Ranking five arrangements of two electrons on charges 1, 1 and 1/2 at R = 1.5 bohr

Two electrons move in the continuum around fixed charges Z = 1, 1 and 1/2. In atomic units Ĥ is the sum of h = −∇²/2 − ΣZ/r for each electron and the Coulomb energies among the electrons and among the centres. With R = 1.5, the shapes are:
(a) X(1), X(2) and X(3) lie on a line in that order, with spacing R, with charges (1, 1, 1/2) (C∞v)
(b) X(1), X(2) and X(3) lie on a line in that order, with spacing R, with charges (1, 1/2, 1) (D∞h)
(c) X(1) and X(3) are each a distance R from X(2), at an angle of 90°, with charges (1, 1/2, 1) (C2v, in the yz plane)
(d) X(1) and X(3) are each a distance R from X(2), at an angle of 120°, with charges (1, 1/2, 1) (C2v, in the yz plane)
(e) X(1), X(2) and X(3) form an equilateral triangle of side R, with charges (1, 1, 1/2) (C2v, in the yz plane)
How are their lowest singlets and triplets ordered?

Bounds are rounded outwards (lower ones down, upper ones up). Widths come from the printed bounds.

Each shape's own Coulomb energy, and certified bounds on its lowest one-electron levels, are:

shape | centres' energy | lower bounds on the levels of h
(a) | (1/2)/1.5 + 1/1.5 + (1/2)/3 ≈ 1.167 | 1σ −1.4961, 2σ −0.9102, 1π −0.6236
(b) | 2·(1/2)/1.5 + 1/3 = 1 | 1σg −1.3025, 1σu −0.9769, 1πu −0.5850
(c) | 2·(1/2)/1.5 + 1/2.121 ≈ 1.138 | 1a₁ −1.4478, 1b₂ −0.9398, 2a₁ −0.6827
(d) | 2·(1/2)/1.5 + 1/2.598 ≈ 1.052 | 1a₁ −1.3608, 1b₂ −0.9668, 2a₁ −0.6329
(e) | 2·(1/2)/1.5 + 1/1.5 ≈ 1.333 | 1a₁ −1.6093, 1b₂ −0.8749, 2a₁ −0.7456

The electrons' repulsion is positive, so filling those levels gives a lower bound, called bare. Bazley's bound restores part of the repulsion, by the Cauchy–Schwarz inequality 1/r₁₂ ≥ (Q r₁₂ Q)⁻¹ on a set Q of orbital pairs. Correlated Gaussians give the upper bound. If that lies below Bazley's bound ρ on the next level of the same symmetry (or a later one, if several are treated together), their residual, weighted by the inverse kinetic energy, gives a third lower bound (Temple and Lehmann). The lowest singlet has no node and so is totally symmetric, while for other spins the lower bounds are taken over every symmetry and Gaussians are tried in the likeliest. The leading configurations' weights are uncertified. Energies below include the centres' own, unrounded. Each enclosure's width is divided by the difference between the table's highest and lowest upper bounds, and braces group overlapping enclosures.

singlet | lowest found | bare | Bazley | best enclosure | width
(a) | ¹Σ⁺ (1σ)² 92% | −1.826 | −1.186 | [−1.16437386, −1.16436595] | 0.0073%
(b) | ¹Σg⁺ (1σg)² 90% | −1.605 | −1.091 | [−1.07839958, −1.07839841] | 0.0011%
(c) | ¹A₁ (1a₁)² 93% | −1.758 | −1.165 | [−1.14648606, −1.14648394] | 0.0020%
(d) | ¹A₁ (1a₁)² 92% | −1.671 | −1.124 | [−1.10724173, −1.10723978] | 0.0018%
(e) | ¹A₁ (1a₁)² 94% | −1.886 | −1.212 | [−1.18686681, −1.18686433] | 0.0023%

So (e) < (a) < (c) < (d) < (b), with (e) the lowest of these by at least 0.02249047. Of 10 comparisons with the upper bounds, the bare bounds settle 0, Bazley's 9 and the best 10. Without the centres' energy the order is (e) < (a) < (c) < (d) < (b).

triplet | lowest found | bare | Bazley | best enclosure | width
(a) | ³Σ⁺ 1σ 2σ 96% | −1.240 | −0.833 | [−0.8286341, −0.8286028] | 0.015%
(b) | ³Σu⁺ 1σg 1σu 97% | −1.280 | −0.926 | [−0.92243335, −0.92243202] | 0.00063%
(c) | ³B₂ 1a₁ 1b₂ 97% | −1.250 | −0.847 | [−0.84155417, −0.84154947] | 0.0022%
(d) | ³B₂ 1a₁ 1b₂ 97% | −1.277 | −0.901 | [−0.89472472, −0.89472176] | 0.0014%
(e) | ³B₂ 1a₁ 1b₂ 95% | −1.151 | −0.719 | [−0.7125674, −0.7125485] | 0.0090%

So (b) < (d) < (c) < (a) < (e), with (b) the lowest of these by at least 0.02770730. Of 10 comparisons with the upper bounds, the bare bounds settle 0, Bazley's 10 and the best 10. Without the centres' energy the order is (e) < (a) < (c) < (d) < (b).